Certifying the spin gap of a 10-site piece of the triangular lattice in the Hubbard model

The sites, with one orbital each, lie on a triangular grid:

   1
 2   3   4   5   6
       7   8   9
        10

The 16 nearest-neighbour bonds are 1–2–3–4–5–6, 7–8–9, 1–3, 3–7, 4–7, 4–8, 5–8, 5–9, 6–9, 7–10 and 8–10. The Hamiltonian is H = −t Σ hᵢⱼ + U Σ nᵢ↑nᵢ↓, where hᵢⱼ = Σσ (c†ᵢσ cⱼσ + h.c.) hops along a bond. Here t = −1 and U = 8, so energies are in units of |t|.

For 10 electrons in this finite lattice model, E(S) is the lowest energy with total spin S. Which spin lies lowest, and by how much?

Bounds are rounded outwards (lower ones down, upper ones up). Gaps and ratios come from the rounded numbers.

The one-electron levels are −2.031, −1.775, −1.591, −1, −0.860, −0.374, 0.322, 1.460, 2.229 and 3.621, so 10 free electrons close a shell below a gap of 0.486. Site by site, the frontier orbitals are (0.13, 0.13, −0.23, 0.15, 0.43, 0.26, −0.20, −0.13, −0.66, 0.38) at −0.860 and (0.20, 0.20, −0.28, 0.10, 0.20, −0.65, −0.40, 0.44, 0.04, −0.11) at −0.374. The odd ring on sites 5, 8 and 9 puts the graph outside Lieb's theorem. The table has the first four of the six possible spins.

S | multiplets | free electrons | E(S) ≤ (Lanczos vector)
0 | 19,404 | −14.51 | −3.859
1 | 29,700 | −14.03 | −3.639
2 | 12,375 | −12.71 | −3.333
3 | 1,925 | −9.66 | −2.693

The trial states suggest Δ = E(1) − E(0) ≈ 0.220, but a positive lower bound on Δ needs a lower bound on E(1) above −3.859. We minimize ⟨H⟩ over moments for which ⟨A†B⟩ is a positive semidefinite matrix, and verify the dual solution in interval arithmetic. The sector enters as ⟨A†Z⟩ = 0 for Z = Σnᵢ − 10 and the total Sᶻ − S and S⁺, which annihilate a multiplet's top state. Moments are averaged over the symmetry (1↔2). Rung 0 draws A and B from 1, cᵢσ, nᵢ, nᵢ↑nᵢ↓, cᵢ↑cᵢ↓ and the spins Sᵢ, and each later rung adds a family, all together with adjoints, spin-rotated images and i ↔ j.

rung | added | moments | seconds | E(0) ≥ | E(1) ≥ | Δ ≥ | Δ ≤
0 | – | 276 and 505 | 0.1 | −14.176 | −13.849 | −9.990 | 10.537
1 | nᵢ↓cᵢ↑ on the 10 sites | 386 and 725 | 0.3 | −6.071 | −5.626 | −1.767 | 2.432
2 | Sᶻᵢcⱼ↑ + S⁻ᵢcⱼ↓ on the 16 bonds | 1119 and 2303 | 4.1 | −4.446 | −4.305 | −0.446 | 0.807
3 | c†ᵢσ cⱼσ′ and cᵢσ cⱼσ′ on the 16 bonds | 1846 and 4244 | 23 | −4.424 | −4.276 | −0.417 | 0.785

No rung proves Δ > 0: the last leaves 0.637 between the bounds on E(1), which is 2.9 times the expected gap. The differences of each rung's two lower bounds, 0.445, 0.141 and 0.148 from rung 1 on, are only estimates. At rung 1, a rotation-invariant mixture with only ⟨S²⟩ ≥ 2 has 386 moments and gives E(1) ≥ −6.071, a loss of 0.445. Keeping Sᶻ = 1 but dropping the condition on S⁺ gives −5.626, with no loss at these digits.

Some uncertified moments at rung 3, beside the symmetry-averaged trial states', are:

moment | S = 0, optimum | S = 0, trial | S = 1, optimum | S = 1, trial
⟨Sᶻ₁⟩ | 0.000 | 0.000 | 0.158 | 0.003
⟨Sᶻ₃⟩ | 0.000 | 0.000 | −0.001 | 0.178
⟨Sᶻ₄⟩ | 0.000 | 0.000 | 0.103 | 0.171
⟨Sᶻ₅⟩ | 0.000 | 0.000 | 0.038 | −0.033
⟨Sᶻ₆⟩ | 0.000 | 0.000 | 0.145 | 0.307
⟨Sᶻ₇⟩ | 0.000 | 0.000 | 0.071 | −0.044
⟨Sᶻ₈⟩ | 0.000 | 0.000 | 0.050 | 0.046
⟨Sᶻ₉⟩ | 0.000 | 0.000 | 0.142 | 0.152
⟨h₁₂⟩ | −0.724 | −0.897 | −0.549 | −0.897
⟨h₁₃⟩ | −0.436 | −0.253 | −0.487 | −0.251
⟨h₃₄⟩ | −0.584 | −0.659 | −0.556 | −0.385
⟨h₃₇⟩ | −0.606 | −0.635 | −0.581 | −0.687
⟨h₄₅⟩ | −0.696 | −0.661 | −0.654 | −0.674
⟨h₄₇⟩ | −0.416 | −0.207 | −0.438 | −0.278
⟨h₄₈⟩ | −0.373 | −0.201 | −0.374 | −0.244
⟨h₅₆⟩ | −0.511 | −0.403 | −0.567 | −0.506
electrons per orbital at −1.000 | 1.365 | 1.460 | 1.273 | 1.459
electrons per orbital at −0.860 | 1.165 | 1.132 | 1.133 | 1.046
electrons per orbital at −0.374 | 0.911 | 0.935 | 0.958 | 0.966
electrons per orbital at 0.322 | 0.634 | 0.662 | 0.688 | 0.757

For other values of U the first rungs give these lower bounds on Δ.

U | E(0) ≤ | E(1) ≤ | difference | rung 1 | rung 2
−8 | −44.540 | −39.757 | 4.783 | 2.756 | 3.106
−2 | −20.398 | −19.364 | 1.034 | 0.482 | 0.647
1 | −12.090 | −11.760 | 0.330 | 0.123 | 0.254
2 | −10.039 | −9.780 | 0.259 | −0.423 | 0.004
4 | −6.971 | −6.697 | 0.274 | −1.294 | −0.352
16 | −1.989 | −1.907 | 0.082 | −1.284 | −0.211